Ising network of five spins with a uniform cavity mode

With Pauli matrices X, Y, Z, and no cut-off on the quanta, whose energy is the unit,
H = h + a†a + gV(a + a†), g = 0.4,
h = 0.25(X₁ + X₂ + X₃ + X₄ + X₅) + 0.5(Z₁Z₂ + Z₂Z₃ + Z₂Z₄ + Z₂Z₅ + Z₄Z₅),
V = Z₁ + Z₂ + Z₃ + Z₄ + Z₅.
Enclose the lowest energy E.

Bounds are rounded outwards (lower ones down, upper ones up). Gaps come from the printed numbers.

h has the lowest level −2.060. With |A|² = A†A, dropping |a + gV|² leaves h − 0.16V² ≥ −3.143, where
V² = 5 + 2(Z₁Z₂ + Z₁Z₃ + Z₁Z₄ + Z₁Z₅ + Z₂Z₃ + Z₂Z₄ + Z₂Z₅ + Z₃Z₄ + Z₃Z₅ + Z₄Z₅).
The bound ignores the commutators
C = [h, V] = −0.5i(Y₁ + Y₂ + Y₃ + Y₄ + Y₅),
D = [V, C] = −X₁ − X₂ − X₃ − X₄ − X₅,
C†C = 1.25 + 0.5(Y₁Y₂ + Y₁Y₃ + Y₁Y₄ + Y₁Y₅ + Y₂Y₃ + Y₂Y₄ + Y₂Y₅ + Y₃Y₄ + Y₃Y₅ + Y₄Y₅).

Eigenstates have ⟨[H, Va]⟩ = ⟨(C − V)a − gV²⟩ = 0. Adding cg times this and its adjoint turns the square into |a + g(1 − c)V − gcC|², and leaves h − g²[(1 + c²)V² − c(1 − c)D + c²C†C]. Its lowest level, a lower bound on E for any c, is at least −3.138 at c = 0.02, −3.137 at 0.03, −3.134 at 0.05, −3.135 at 0.1 and −3.146 at 0.15 (near the best of eleven values tried, 9 ms in all). For c = 0.05 the operator is
h − 0.1604V² + 0.0076D − 0.0004C†C = −0.8025 + 0.2424(X₁ + X₂ + X₃ + X₄ + X₅) − 0.0002(Y₁Y₂ + Y₁Y₃ + Y₁Y₄ + Y₁Y₅ + Y₂Y₃ + Y₂Y₄ + Y₂Y₅ + Y₃Y₄ + Y₃Y₅ + Y₄Y₅) + 0.1792(Z₁Z₂ + Z₂Z₃ + Z₂Z₄ + Z₂Z₅ + Z₄Z₅) − 0.3208(Z₁Z₃ + Z₁Z₄ + Z₁Z₅ + Z₃Z₄ + Z₃Z₅).

The adiabatic bound works with the coordinate q = (a + a†)/2 instead. The zero-point energy of an oscillator of frequency κ gives a†a ≥ (1 − κ²)q² − (1 − κ)/2, and what is left can be minimized at each q. The lowest level of h + 0.8qV is concave in q, so it lies above its chords, and its slope is at most 4 in size. At q = 0, ±0.4, …, ±2.4 it is at least −2.061, −2.722, −3.593, −4.519, −5.469, −6.446, −7.519. With κ = 0.15 the worst piece is −1.741 − 2.315q + 0.9775q² − 0.425, at q ≈ 1.184, so E ≥ −3.537. A finer and wider grid gives −3.536 at κ = 0.15, and a coherent state at q = 1.2 gives E ≤ −3.078.

Ritz gives −2.561 with 1 quantum, −2.849 with 2, −3.058 with 4 and −3.09564 with 8. From below, E ≥ x if every 32×32 pivot Fₙ = h + n − x − (n + 1)g²VFₙ₊₁⁻¹V is positive, where a completed square shows Fₙ ≥ n/2 for large n. With that and Ritz at 28 quanta, E is in [−3.0958486, −3.0958485] (50 ms). Relative to the shift from h's level (≈ 1.04) the gaps are 4.5% (square), 3.7% (commutator) and 42% (adiabatic).

uncertified means | h | V² | D | C†C
lowest level at c = 0 | −1.76 | 8.64 | 1.69 | 1.19
at c = 0.05 | −1.76 | 8.67 | 1.63 | 1.19
Ritz state, with ⟨a†a⟩ ≈ 1.4 | −1.71 | 8.77 | 1.26 | 1.31

As g varies, with the lower bounds on the left:
g | square | commutator (c) | adiabatic (κ) | E | coherent state
0.1 | −2.103 | −2.100 (0.15) | −2.225 (0.8) | [−2.095, −2.094] | −2.065
0.2 | −2.254 | −2.246 (0.15) | −2.505 (0.55) | [−2.225, −2.224] | −2.181
0.3 | −2.581 | −2.572 (0.1) | −2.926 (0.3) | [−2.538, −2.537] | −2.506
0.4 | −3.143 | −3.134 (0.05) | −3.536 (0.15) | [−3.096, −3.095] | −3.078
0.6 | −6.595 | −6.594 (0.01) | −7.062 (0.05) | [−6.569, −6.568] | −6.563
0.8 | −13.539 | −13.539 (0.01) | −14.030 (0) | [−13.530, −13.529] | −13.529